The anatomy of a DQG certificate for doublet TiBr at 2.8 Å, (5e, 7o)

The bond is stretched from 2.33 to 2.8 Å. H is the Coulomb Hamiltonian of 5 electrons in the 7 natural orbitals of a ²B₁ CASSCF/cc-pVDZ solution, with 26 inner orbitals (13 a₁, 1 a₂, 6 b₁, 6 b₂) kept full. This finite model is defined by its integrals in double precision, and its lower bounds say nothing about the continuum.

Orbitals (C2v labels; outer means beyond the valence shells):
1 (a₁): Br 4pσ
2 (a₁): Ti 4sσ
3 (a₁), 4 (a₂): Ti 3dδ
5 (b₁), 6 (b₂): Ti 3dπ
7 (a₁): outer σ

The determinant Φ with occupations |2120000⟩ and unpaired spins up lies at −3420.7998 hartree. E is H's lowest doublet eigenvalue, in millihartree (mEh) from there, and −E will be called the correlation energy. Which spin and symmetry blocks of the D, Q and G conditions carry the lower bound, and which squares hold its slack?

Energy bounds are rounded outwards (lower ones down, upper ones up). The gaps and percentages that follow come from the printed numbers, except the channels' shares in Φ and Ψ, which are rounded to add up to 100%.

⟨H⟩ is linear in the one- and two-electron density matrices (the moments), so its minimum under conditions that every state obeys is a lower bound, here certified in interval arithmetic. The minimizing moments are called the optimum. With annihilators a, occupations n = a†a and their total N, ⟨B†B⟩ ≥ 0 for any linear combination B of monomials aa (D), a†a† (Q) or a†a (G). For aaa (T1) or a†aa (T2), the three-electron terms cancel in ⟨B†B + BB†⟩ ≥ 0. T2′ is ⟨B†B + CC†⟩ ≥ 0, where C is of type a†aa and B adds single annihilators to it. The moments are averaged over the doublet (Φ's and Ψ's below, too), and obey the sum rules ⟨S²⟩ = 3/4 and ⟨X(N − 5)⟩ = 0 for X = 1 or a†a. So the 5 electrons form 4 singlet and 6 triplet pairs, and the 9 holes 12 and 24. The singlet operators are P(p,q) = (a_p↑a_q↓ + a_q↑a_p↓)/√2, P(p,p) = a_p↑a_p↓ and C(p,q) = (a†_p↑a_q↑ + a†_p↓a_q↓)/√2, and the triplets are represented by R(p,q) = a_p↑a_q↑ and M(p,q) = a†_p↑a_q↓. Each condition thus splits into a singlet and a triplet channel, which are matrices with a row for each operator.

Full CI (120 ²B₁ functions) gives a state Ψ with the leading weights |2110100⟩ 0.496, |2101010⟩ 0.496, |0110102⟩ 0.0032, |0101012⟩ 0.0031, |2011010⟩ 0.00023, |1110101⟩ 0.00022 and occupations 1.986, 1.000, 0.500, 0.500, 0.500, 0.500, 0.014. By symmetry Φ has no weight in it, so the correlation energy here includes a change of configuration. Another doublet has practically the same energy, so an optimum may resemble a mixture of states more than Ψ. Ψ proves E ≤ −76.6862 and is numerically exact, so a lower bound's gap to that is its own slack. DQG gives E ≥ −78.384 in 0.2 s, a gap of 1.6978 mEh, or 2.2% of the correlation energy.

The multipliers found write H − L = Σ w B†B, with L the bound and w ≥ 0 in mEh, up to the sum rules and the spin average. So in Φ the squares add up to −L = 78.384 mEh. These are the largest, with the leading terms of each normalized B (all such details are uncertified).
block | terms of B that annihilate Φ | its other terms | w | ⟨B†B⟩ in Φ | product
D singlet A₁ | −0.71 P(4,4) | 0.71 P(3,3) | 45.8 | 0.50 | 22.9
D singlet A₁ | 0.53 P(5,5) + 0.53 P(6,6) + 0.39 P(4,4) + … | 0.39 P(3,3) + … | 142 | 0.15 | 21.3
D singlet A₁ | 0.57 P(4,4) − 0.41 P(5,5) − 0.41 P(6,6) + … | 0.57 P(3,3) + … | 40.5 | 0.33 | 13.4
G triplet A₁ | 0.97 M(1,7) + 0.17 M(7,7) + … | −0.08 M(7,1) − 0.02 M(2,1) + 0.01 M(2,2) + … | 635 | 0.0067 | 4.25
That is 79% of the sum.

In Ψ they add up to the gap, and the bound would be exact if every B annihilated Ψ. These are the largest there.
block | terms of B that annihilate Φ | its other terms | w | ⟨B†B⟩ in Ψ | product
G triplet A₁ | 0.78 M(1,1) + 0.55 M(7,7) − 0.25 M(1,2) + … | 0.09 M(2,2) | 168 | 0.0021 | 0.353
D singlet B₁ | 0.70 P(3,5) + 0.70 P(4,6) + 0.15 P(2,5) + … | none above 0.01 | 36.8 | 0.0063 | 0.232
D singlet B₂ | 0.70 P(3,6) − 0.70 P(4,5) − 0.15 P(2,6) + … | none above 0.01 | 36.8 | 0.0063 | 0.232
G triplet A₁ | 0.97 M(1,7) + 0.17 M(7,7) + … | −0.08 M(7,1) − 0.02 M(2,1) + 0.01 M(2,2) + … | 635 | 0.00017 | 0.108
That is 54% of the sum.

Each channel's share of those two sums, over all its squares before rounding, and the bound without it:
channel | rows | in Φ | in Ψ | E ≥ without it | factor on the gap
D singlet | 28 | 79% | 39% | −129.9 | ×31.3
D triplet | 21 | < 1% | 5% | −80.80 | ×2.42
Q singlet | 28 | 3% | 2% | −78.96 | ×1.34
Q triplet | 21 | < 1% | 2% | −78.392 | ×1.00
G singlet | 49 | 12% | 19% | −298 | ×130
G triplet | 49 | 6% | 33% | −82.02 | ×3.14

Without the G singlet, the optimum violates G, for example on orbitals 1 [Br 4pσ] and 3, 4 [Ti 3dδ]. Take B₁ = n₁↑, B₂ = n₃↑ and B₃ = n₄↑.
rounded mean of | Ψ | optimum
B₁†B₁ = n₁↑ | 0.993 | 0.698
B₂†B₂ = n₃↑ | 0.250 | 0.481
B₃†B₃ = n₄↑ | 0.250 | 0.481
B₁†B₂ = n₁↑n₃↑ | 0.248 | 0.564
B₁†B₃ = n₁↑n₄↑ | 0.248 | 0.568
B₂†B₃ = n₃↑n₄↑ | 0.000 | 0.000
For B = B₁ − B₂ − B₃, the last column gives ⟨B†B⟩ = 0.698 + 0.481 + 0.481 − 2×0.564 − 2×0.568 + 2×0.000 = −0.604, against 0.501 in Ψ.

Without the D singlet, the optimum violates D, for example on orbital 3 [Ti 3dδ]. For B = a₃↓a₃↑, B†B = n₃↑n₃↓ has the rounded mean 0.000 in Ψ, but −0.124 in that optimum.

Without the G triplet, the optimum violates G, for example on orbitals 1 [Br 4pσ], 2 [Ti 4sσ] and 3 [Ti 3dδ]. Take B₁ = a†₂↑a₃↓ and B₂ = a†₁↑a₃↓.
rounded mean of | Ψ | optimum
B₁†B₁ = (1−n₂↑)n₃↓ = n₃↓ − n₂↑n₃↓ | 0.040 | 0.005
B₂†B₂ = (1−n₁↑)n₃↓ = n₃↓ − n₁↑n₃↓ | 0.002 | −0.006
B₁†B₂ = −n₃↓a†₁↑a₂↑ | 0.000 | 0.028
The last column's −0.006 for B₂ is already impossible, and the cross term makes it worse. For B = B₁ − B₂, ⟨B†B⟩ = 0.005 − 0.006 − 2×0.028 = −0.057, against 0.042 in Ψ.

Without the D triplet, the optimum violates D, for example on orbitals 3, 4 [Ti 3dδ] and 5, 6 [Ti 3dπ]. Take B₁ = a₆↑a₅↑ and B₂ = a₄↑a₃↑.
rounded mean of | Ψ | optimum
B₁†B₁ = n₅↑n₆↑ | 0.000 | 0.028
B₂†B₂ = n₃↑n₄↑ | 0.000 | −0.020
B₁†B₂ = a†₅↑a†₆↑a₄↑a₃↑ | 0.000 | −0.098
The last column's −0.020 for B₂ is already impossible, and the cross term makes it worse. For B = B₁ + B₂, ⟨B†B⟩ = 0.028 − 0.020 − 2×0.098 = −0.188, against 0.000 in Ψ.

Without the Q singlet, the optimum violates Q, for example on orbitals 1 [Br 4pσ] and 2 [Ti 4sσ]. Take B₁ = a†₁↑a†₁↓ and B₂ = a†₂↑a†₂↓.
rounded mean of | Ψ | optimum
B₁†B₁ = (1−n₁↑)(1−n₁↓) = 1 − n₁↑ − n₁↓ + n₁↑n₁↓ | 0.007 | 0.005
B₂†B₂ = (1−n₂↑)(1−n₂↓) = 1 − n₂↑ − n₂↓ + n₂↑n₂↓ | 0.001 | 0.004
B₁†B₂ = a₁↓a₁↑a†₂↑a†₂↓ = a†₂↑a†₂↓a₁↓a₁↑ | 0.000 | −0.030
In the last column the cross term's size exceeds the Cauchy–Schwarz limit √(0.005×0.004) = 0.004. For B = B₁ + B₂, ⟨B†B⟩ = 0.005 + 0.004 − 2×0.030 = −0.051, against 0.008 in Ψ.

Dropping a single symmetry block of G gives these lower bounds, and factors on the gap.
symmetry | rows | singlet | triplet
A₁ | 19 | −298 (×130) | −81.29 (×2.71)
A₂ | 10 | −78.397 (×1.01) | −78.384 (×1.00)
B₁ | 10 | −78.84 (×1.27) | −78.464 (×1.05)
B₂ | 10 | −78.84 (×1.27) | −78.464 (×1.05)

Adding three-index channels to DQG, one at a time:
added | rows | E ≥ | gap closed | seconds
T1 doublet | 112 | −77.916 | 28% | 0.2
T1 quartet | 35 | −78.280 | 6.1% | 0.2
T2′ doublet | 350 | −76.7434 | 97% | 0.8
T2′ quartet | 147 | −77.636 | 44% | 0.3
all four | 644 | −76.7283 | 98% | 1.2